Error bounds on the dipole moment μ_y of methyl nitrite

Methyl nitrite, CH₃NO₂, has the SMILES CON=O, whose order numbers its heavy atoms. The conformer taken has these (x, y, z) in Å and their images under x → −x: C1 (0, 0, −0.85), O2 (0, −0.63, 0.44), N3 (0, 0.37, 1.45), O4 (0, −0.13, 2.52), H on C1 (0.90, 0.61, −0.99), H on C1 (0, −0.82, −1.57). Ĥ is the Coulomb Hamiltonian of 24 electrons (8 more are frozen) in 14 orbitals: 5a′² 6a′² 7a′² 8a′² 9a′² 10a′² 1a″² 2a″² 11a′² 12a′² 3a″² 13a′² of Hartree–Fock (RHF) in cc-pVDZ, and the lowest 2 of the 7 virtual combinations closest to the STO-3G space. Its rounded integrals define a finite-basis problem, not the continuum one. Energies are in mEh, with totals counted from E(RHF) = −243.681 Eh. The Fock levels are 5a′ −1591 (47% on O4), 6a′ −1396 (59% on O2), 7a′ −992 (30% on C1), 8a′ −897, 9a′ −739 (38% on O4), 10a′ −718 (38% on O4), 1a″ −690 (33% on O2), 2a″ −604, 11a′ −594 (34% on C1), 12a′ −561 (32% on O2), 3a″ −473 (58% on O2), 13a′ −441 (42% on O4), 4a″ 154 (57% on N3) and 14a′ 403 (48% on N3). Percentages are uncertified weights of orbitals on atoms and, below, of vectors in excitations i → a of the RHF determinant (only the largest are listed).

ψ is the lowest of 1665 ¹A′ states (in Cs), and A is the dipole moment μ_y, Σqy over all charges q, about the centre of nuclear charge (in D). Operators are projected on these states. Enclose ⟨A⟩ in ψ from the means E, a and standard deviations σ, Δ of Ĥ, A in trial states φ: the normalized Møller–Plesset wavefunctions through a given order. A sharp floor under the second level may be used. Bounds are rounded outwards. Widths are taken from the printed bounds; other table entries, intermediate steps and diagnostics use unrounded values.

As an exception, ratios quoted in the text come from the printed numbers. Bounds on sin θ are rounded up, and the worst-case cos θ down.

The one-electron matrix of A has the rounded eigenvalues −4.19, −2.98, −2.25, −1.94, −1.82, −1.08, −0.25, 0.13, 0.91, 1.7, 1.87, 2.36, 2.47, 4.23, and the frozen electrons add 0.04. Filling the unrounded ones from either end with 12 pairs gives A₋ = −15.1 ≤ A ≤ A₊ = 12.8. Shell by shell, RHF gives 0.037 (frozen electrons) − 2×0.402 (5a′) + 2×1.179 (6a′) − 2×0.020 (7a′) − 2×0.529 (8a′) + 2×0.298 (9a′) − 2×0.670 (10a′) + 2×0.042 (1a″) − 2×1.193 (2a″) + 2×0.775 (11a′) + 2×0.571 (12a′) + 2×0.725 (3a″) − 2×0.297 (13a′) ≈ 1.00. The determinant's Δ² = 2×1.33² (9a′ → 14a′) + 2×1.26² (1a″ → 4a″) + 2×1.02² (13a′ → 14a′) + 2×0.549² (2a″ → 4a″) + 2×0.390² (12a′ → 14a′) + 2×0.349² (7a′ → 14a′) + … ≈ 3.20², and its σ² = 352² is 8.5% 1a″ 2a″ → 4a″², 5.9% 2a″² → 4a″² and 5.7% 9a′ 1a″ → 4a″ 14a′. The second ¹A′ level (63% 3a″ → 4a″), rounded down, is β = 186. A verified Cholesky factorization of Ĥ − β plus a rank-one term proves that only ψ lies below it (this step needs the whole matrix, and is not timed below).

Write ψ = φ cos θ + χ sin θ, with χ ⊥ φ. Any admixture of levels above β adds to the spread of φ's energy, so (Temple, Eckart) tan θ ≤ σ/(β − E), which for order 1 is 133.7/(186 + 77.4): at worst, sin θ = 0.453 and cos θ = 0.8915. If B ⪰ 0 has mean b in φ, Cauchy–Schwarz gives ⟨B⟩ ≥ ⟨ψ|B|φ⟩²/b ≥ (b cos θ − Δ sin θ)²/b for a positive bracket (Weinhold). Here a = 0.96 and Δ = 2.845. For B = A + 15.1 the bracket is 16.06×0.8915 − 2.845×0.453 = 13.03, so ⟨A⟩ ≥ −15.1 + 13.03²/16.06 ≈ −4.6. For B = 12.8 − A the bracket is 11.84×0.8915 − 2.845×0.453 = 9.27, so ⟨A⟩ ≤ 12.8 − 9.27²/11.84 ≈ 5.6.

The same steps for each trial state, with the milliseconds taken to find it, give:
φ | dimension | ms | E | σ | a | Δ | sin θ ≤ | lower | upper
RHF | 1 | <0.1 | 0.0 | 352 | 1.00 | 3.20 | 0.885 | −13.8 | 12.2
order 1 | 169 | 3 | −77.4 | 134 | 0.96 | 2.85 | 0.453 | −4.6 | 5.6
order 2 | 1665 | 4 | −88.6 | 64.0 | 0.84 | 2.79 | 0.227 | −1.2 | 2.7
order 3 | 1665 | 5 | −91.0 | 33.4 | 0.82 | 2.77 | 0.120 | −0.1 | 1.7
order 4 | 1665 | 6 | −91.6 | 17.9 | 0.80 | 2.77 | 0.0643 | 0.37 | 1.20
order 6 | 1665 | 9 | −91.8 | 5.73 | 0.79 | 2.77 | 0.0207 | 0.66 | 0.91
order 8 | 1665 | 11 | −91.8 | 2.06 | 0.784 | 2.77 | 0.00741 | 0.742 | 0.826

The RHF value, 0.9985, is first excluded by order 6, and order 8 proves that correlation in this space lowers ⟨A⟩ by 0.172 to 0.257 D. ⟨A⟩ is positive, as order 4 is the first to prove. The width at order 8 is 39% of 0.215, the distance from RHF's 0.998 to the uncertified true 0.783.

Diagonalization (uncertified) gives E₀ = −91.83 and ⟨A⟩ = 0.7835, and locates the slack. For some of the trial states, the table compares the bound on sin θ that an exact E₀ would allow with the true value, and then shows what the error χ is made of and how much it changes ⟨A⟩:
φ | E − E₀ | Eckart's √((E − E₀)/(β − E₀)) | true sin θ | χ | unsigned cosine of χ and (A − a)φ | linear term, sin 2θ ⟨χ, Aφ⟩ | ⟨A⟩ − a
order 1 | 14 | 0.23 | 0.13 | 50% doubles | 0.22 | −0.16 | −0.17
order 2 | 3.2 | 0.11 | 0.066 | 52% doubles | 0.14 | −0.052 | −0.056
order 3 | 0.85 | 0.056 | 0.037 | 41% singles | 0.15 | −0.031 | −0.032
order 4 | 0.26 | 0.031 | 0.021 | 48% doubles | 0.095 | −0.011 | −0.012
order 6 | 0.033 | 0.011 | 0.0085 | 51% doubles | 0.061 | −0.0029 | −0.0029

At order 2, the bound on sin θ is 3.4 times the truth: it allows for an error only 278 above E₀, while the root-mean-square excitation is 974. For order 2, (A − a)φ is 91% singles and χ mainly doubles, and taking the two as parallel overstates the linear term 7.1-fold.

With order 8's sin θ ≤ 0.00741, other observables are bounded too:
observable | range | RHF | a | Δ | lower | upper
occupation of 4a″, the number of electrons in that orbital | [0, 2] | 0 | 0.106 | 0.422 | 0.100 | 0.113
spatial extent, Σr² over the 24 active electrons, about the centre of nuclear charge (in a₀²) | [178.8, 242.8] | 226.83 | 226.44 | 5.99 | 226.35 | 226.54

Varying C1–O2 (moving its two sides rigidly), with new orbitals, order 8 gives:
C1–O2 | β − E | σ | sin θ ≤ | range | a | Δ | lower | upper
1.30 Å | 270 | 2.26 | 0.00836 | [−15.5, 12.1] | 0.553 | 2.85 | 0.504 | 0.602
1.44 Å | 278 | 2.06 | 0.00741 | [−15.1, 12.8] | 0.784 | 2.77 | 0.742 | 0.826
1.70 Å | 300 | 1.49 | 0.00497 | [−14.1, 14.5] | 1.104 | 2.46 | 1.079 | 1.130
1.90 Å | 225 | 2.46 | 0.0110 | [−14.2, 15.2] | 1.22 | 2.57 | 1.16 | 1.29
2.30 Å | 122 | 7.43 | 0.0608 | [−15, 16.1] | 1.26 | 2.75 | 0.87 | 1.66

So ⟨A⟩ rises at each step up to 1.90 Å.